A correlation in the Ising antiferromagnet in a field on the square lattice

The infinite square lattice has a site at each integer (x,y). Bonds join sites that differ by (1,0) or (0,1). Each site has a spin + or −, and δᵢⱼ is 1 for equal spins and 0 otherwise, while uᵢ is 1 for + and 0 for −. The Boltzmann weight has a factor (3/4)^δᵢⱼ for each bond and 2^uᵢ for each site. Up to a shift of the energy's zero, that is H = −ΣJσᵢσⱼ − hΣσᵢ with βJ = −0.144 and βh = 0.347. Bound ⟨δᵢⱼ⟩ on sites (0,0) and (1,0), averaged over the lattice's symmetries, in any periodic Gibbs state.

Bounds are rounded outwards (lower ones down, upper ones up), and the gaps between them come from the printed numbers.

Averaging over lattice symmetries keeps a state Gibbs. In a Gibbs state any finite set of free sites has Boltzmann probabilities given its boundary (the Dobrushin–Lanford–Ruelle equations), but the boundary's distribution is unknown. So any quantity's average lies between its least and greatest conditional mean, and terms that average to zero by symmetry may be added to it first. The tables give these conditional means, with one boundary state for each distinct row of means, and in each ⟨X⟩ is the wanted average.

Let site 0 = (0,0) be free, with the boundary 1 = (1,0), 2 = (−1,0), 3 = (0,1), 4 = (0,−1). Take X = (δ₀₁ + δ₀₂ + δ₀₃ + δ₀₄)/4, Y = u₀ and V = (u₁ + u₂ + u₃ + u₄)/4. By symmetry ⟨Y⟩ = ⟨V⟩.
boundary | odds +:− | X | Y | V | X + (6/35)(Y − V) | X + (1/21)(Y − V)
++++ | 81:128 | 81/209 | 81/209 | 1 | 2067/7315 | 0.358
+++− | 9:8 | 35/68 | 9/17 | 3/4 | 0.477 | 0.504
++−− | 2:1 | 1/2 | 2/3 | 1/2 | 0.529 | 32/63
+−−− | 32:9 | 59/164 | 32/41 | 1/4 | 0.451 | 0.385
−−−− | 512:81 | 81/593 | 512/593 | 0 | 0.285 | 0.178
X + (6/35)(Y − V) is least at ++++, so ⟨X⟩ ≥ 2067/7315. X + (1/21)(Y − V) is greatest at ++−−, so ⟨X⟩ ≤ 32/63.

Let sites 0 = (0,0) and 1 = (0,1) be free, with the boundary 2 = (1,0), 3 = (−1,0), 4 = (0,−1), 5 = (1,1), 6 = (−1,1), 7 = (0,2). Take X = δ₀₁, Y = (δ₀₂ + δ₀₃ + δ₁₅ + δ₁₆)/4 and V = (δ₀₄ + δ₁₇)/2. By symmetry ⟨X⟩ = ⟨Y⟩ and ⟨Y⟩ = ⟨V⟩.
boundary | odds ++:+−:−+:−− | X | Y | V | X + (1/15)(X − Y) + (1/40)(Y − V) | X − (8/17)(X − Y) − (5/32)(Y − V)
++++++ | 729:1152:1152:1024 | 0.432 | 0.464 | 0.464 | 0.430 | 0.447
+++++− | 81:72:128:64 | 29/69 | 181/345 | 289/690 | 0.416 | 0.453
++++−+ | 81:72:128:64 | 29/69 | 217/460 | 181/345 | 0.416 | 0.453
++++−− | 162:81:256:72 | 234/571 | 0.463 | 198/571 | 0.409 | 0.417
+++−−+ | 162:81:256:72 | 234/571 | 198/571 | 0.579 | 0.4082 | 0.416
+++−−− | 2592:729:4096:648 | 0.402 | 0.291 | 0.291 | 0.409 | 0.350
++−++− | 9:8:8:4 | 13/29 | 17/29 | 12/29 | 0.443 | 0.48624
++−+−+ | 9:8:8:4 | 13/29 | 63/116 | 1/2 | 0.443 | 0.486
++−+−− | 36:18:32:9 | 9/19 | 203/380 | 34/95 | 0.474 | 0.475
++−−−+ | 36:18:32:9 | 9/19 | 81/190 | 109/190 | 0.473 | 0.474
++−−−− | 576:162:512:81 | 0.4936 | 0.3685 | 38/121 | 0.503 | 0.426
+−++−+ | 9:8:8:4 | 13/29 | 1/2 | 17/29 | 0.443 | 0.486
+−++−− | 36:18:32:9 | 9/19 | 1/2 | 81/190 | 0.474 | 0.475
+−+−−+ | 36:18:32:9 | 9/19 | 149/380 | 61/95 | 0.473 | 0.474
+−+−−− | 576:162:512:81 | 0.4936 | 0.3413 | 0.3685 | 0.503 | 0.426
+−−+−− | 64:32:32:9 | 73/137 | 1/2 | 41/137 | 0.540 | 0.486
+−−−−+ | 64:32:32:9 | 73/137 | 219/548 | 1/2 | 0.539 | 0.486
+−−−−− | 1024:288:512:81 | 221/381 | 0.347 | 0.252 | 0.598 | 0.456
−−+−−+ | 64:32:32:9 | 73/137 | 41/137 | 96/137 | 0.538 | 0.486
−−+−−− | 1024:288:512:81 | 221/381 | 0.252 | 0.441 | 0.597 | 0.455
−−−−−− | 16384:4608:4608:729 | 0.64997 | 0.20270 | 0.20270 | 0.680 | 0.439
X + (1/15)(X − Y) + (1/40)(Y − V) is least at +++−−+, so ⟨X⟩ ≥ 0.4082. X − (8/17)(X − Y) − (5/32)(Y − V) is greatest at ++−++−, so ⟨X⟩ ≤ 0.4863.

Let sites 0 = (0,0), 1 = (1,0) and 2 = (0,1) be free, with the boundary 3 = (−1,0), 4 = (0,−1), 5 = (2,0), 6 = (1,1), 7 = (1,−1), 8 = (−1,1), 9 = (0,2). Take X = (δ₀₁ + δ₀₂)/2, Y = (u₁ + u₂)/2, V = (u₃ + u₄)/2 and W = (δ₀₃ + δ₀₄)/2. By symmetry ⟨Y⟩ = ⟨V⟩ and ⟨X⟩ = ⟨W⟩.
boundary | X | Y | V | W | X + (1/39)(Y − V) − (1/96)(X − W) | X − (2/27)(Y − V) − (6/37)(X − W)
+++++++ | 0.42563 | 0.45260 | 1 | 0.54146 | 0.4128 | 0.4850
++++++− | 173/401 | 0.525 | 1 | 209/401 | 0.420 | 0.481
+++++−− | 0.437 | 0.591 | 1 | 0.503 | 0.427 | 0.478
++++−+− | 249/577 | 345/577 | 1 | 289/577 | 0.422 | 0.473
++++−−− | 0.432 | 0.663 | 1 | 153/317 | 0.424 | 0.465
+++−+−− | 0.432 | 0.713 | 1 | 0.469 | 0.425 | 0.459
+++−−+− | 0.4272 | 0.7276 | 1 | 0.4645 | 0.421 | 0.453
+++−−−− | 0.4238 | 0.7776 | 1 | 0.4504 | 0.418 | 0.445
++−−−−− | 0.4176 | 0.8272 | 1 | 0.4364 | 0.413 | 0.433
+−+++++ | 0.41435 | 0.43333 | 1/2 | 1/2 | 0.414 | 0.433
+−++++− | 0.4392 | 0.5060 | 1/2 | 1/2 | 0.440 | 0.449
+−+++−− | 0.462 | 0.573 | 1/2 | 1/2 | 0.464 | 0.463
+−++−+− | 207/451 | 261/451 | 1/2 | 1/2 | 0.461 | 0.460
+−++−−− | 52/109 | 211/327 | 1/2 | 1/2 | 0.481 | 0.470
+−+−+−− | 0.4914 | 0.6978 | 1/2 | 1/2 | 0.497 | 0.478
+−+−−+− | 0.4908 | 0.7114 | 1/2 | 1/2 | 0.496 | 0.477
+−+−−−− | 0.5015 | 0.7636 | 1/2 | 1/2 | 0.508 | 0.482
+−−−−−− | 0.5096 | 0.8154 | 1/2 | 1/2 | 0.518 | 0.4847
−−+++++ | 0.405 | 0.418 | 0 | 0.211 | 0.414 | 0.343
−−++++− | 0.446 | 0.490 | 0 | 0.225 | 0.456 | 0.374
−−+++−− | 0.4837 | 0.5576 | 0 | 0.2382 | 0.495 | 0.403
−−++−+− | 0.482 | 0.562 | 0 | 0.240 | 0.494 | 0.401
−−++−−− | 0.5166 | 0.6298 | 0 | 0.2533 | 0.530 | 0.427
−−+−+−− | 0.544 | 0.684 | 0 | 0.264 | 0.559 | 0.448
−−+−−+− | 0.547 | 0.697 | 0 | 0.267 | 0.562 | 0.450
−−+−−−− | 0.5716 | 0.7510 | 0 | 0.2785 | 0.588 | 0.468
−−−−−−− | 0.5937 | 0.8045 | 0 | 0.2901 | 0.611 | 0.4849
X + (1/39)(Y − V) − (1/96)(X − W) is least at +++++++, so ⟨X⟩ ≥ 0.4128. X − (2/27)(Y − V) − (6/37)(X − W) is greatest at +++++++, so ⟨X⟩ ≤ 0.4850.

Using every such identity gives a linear program for the boundary states' probabilities. Each row below adds one set of free sites, which replaces any that it contains. Gaps are relative to |⟨δᵢⱼ⟩ − 1/2|, the distance from random states, which is 0.0456 at the last row's midpoint.
region added | unknowns | ⟨δᵢⱼ⟩ ≥ | ⟨δᵢⱼ⟩ ≤ | gap | time
each single site | 6 | 0.283 | 0.507 | 491% | <0.01 s
(0,0), (0,1) | 24 | 0.428 | 0.478 | 110% | 0.01 s
(0,0), (1,0), (0,1) | 72 | 0.444 | 0.465 | 46% | 0.03 s
(0,0), (0,1), (0,2) | 156 | 0.445 | 0.460 | 33% | 0.1 s
(0,0), (1,0), (0,1), (1,1) | 127 | 0.445 | 0.460 | 33% | 0.06 s
(1,−1), (0,0), (1,0), (2,0), (1,1) | 94 | 0.445 | 0.459 | 31% | 0.07 s
(1,−1), (0,0), (1,0), (2,0), (0,1), (1,1) | 272 | 0.4523 | 0.4562 | 8.6% | 0.7 s
(1,−1), (2,−1), (0,0), (1,0), (2,0), (0,1), (1,1) | 288 | 0.4526 | 0.4557 | 6.8% | 1 s
(1,−1), (0,0), (1,0), (2,0), (0,1), (1,1), (2,1), (1,2) | 576 | 0.4534 | 0.4554 | 4.4% | 6 s

In row 6, the range is [0.413, 0.468] from one region and its own symmetries alone, [0.441, 0.461] with identities between single sites and [0.445, 0.460] with those between pairs. With the weight (3/4)^(δᵢⱼ) changed to w^(δᵢⱼ), row 6 gives [0.089, 0.337] at w = 2/5, [0.327, 0.405] at w = 3/5, [0.487, 0.491] at w = 5/6 and [0.519, 0.520] at w = 10/11.